Onsager's bound for 70 line charges in an anisotropic harmonic trap

70 classical line charges (or point vortices) move in a plane: 50 of kind A (charge q = 1), 12 of kind B (charge q = 3) and 8 of kind C (charge q = 6). A pair at distance r has the energy −qq′ ln r, and the trap gives each particle q(x² + 3y²)/2. Enclose the lowest energy E₀.

Bounds are rounded outwards (lower ones down, upper ones up). Gaps come from the printed bounds.

Onsager's idea is to smear each charge over a disc of radius a. By Newton's theorem that can only lower the repulsions, and it adds the self-energy q²(1/8 − ½ ln a). The result is a charged fluid, whose energy is convex in its density, so it can't lie below the fluid's equilibrium.

The fluid. A uniform ellipse with charge Q = 134 and semi-axes X, Y has the inner field 2Q(x/X, y/Y)/(X + Y). To cancel the trap it needs X(X + Y) = 268 and Y(X + Y) = 268/3. So (X + Y)² = 1072/3, X = 14.1774 and Y = 4.7258. Its energy is Q²[3/8 − ½ ln((X + Y)/2)] = 17956[3/8 − ¼ ln(268/3)] = −13432.770.

Smearing also raises a particle's trap energy by (1/2)qa². The two costs are least at a² = (1/2)q, when the disc has the fluid's density, and then total q²(3/8 − ½ ln a). The table uses the unrounded a.
kind | a | cost each | cost in all
A | 0.7071 | 0.54829 | 27.415
B | 1.2247 | 2.4627 | 29.552
C | 1.7321 | 3.61249 | 28.900
Subtracting 85.867 gives E₀ ≥ −13518.637.

The best of 300 numerical descents gives −13518.637 ≤ E₀ ≤ −13517.842. Smearing adds 55.75 to each of its second moments Σqx², which the table compares with the fluid's.
axis | fluid's edge | farthest particle | fluid's moment | crystal's | smeared crystal's
x | 14.18 | 13.62 | 6734 | 6678 | 6734
y | 4.73 | 4.23 | 748.2 | 692.4 | 748.2

Overlapping discs account for 11.4% of the gap (uncertified, from unrounded values): 42 AA pairs within 1.41, the closest at 1.14 (2.5%); 49 AB pairs within 1.93, the closest at 1.68 (4.1%); 36 AC pairs within 2.44, the closest at 2.17 (3.0%); 2 BB pairs within 2.45, the closest at 2.28 (0.1%); 11 BC pairs within 2.96, the closest at 2.68 (1.4%) and 3 CC pairs within 3.46, the closest at 3.25 (0.3%). The rest is the smeared crystal's energy above the fluid's. Relative to Σq² = 446, the gap is 0.18%. Other shapes, each at its best size, do no better:
smearing | lower bound | gap
hollow rings | −13540.2 | 5.0%
Gaussian clouds | −13527.25 | 2.1%
discs of one radius, 1.29 | −13543.3 | 5.7%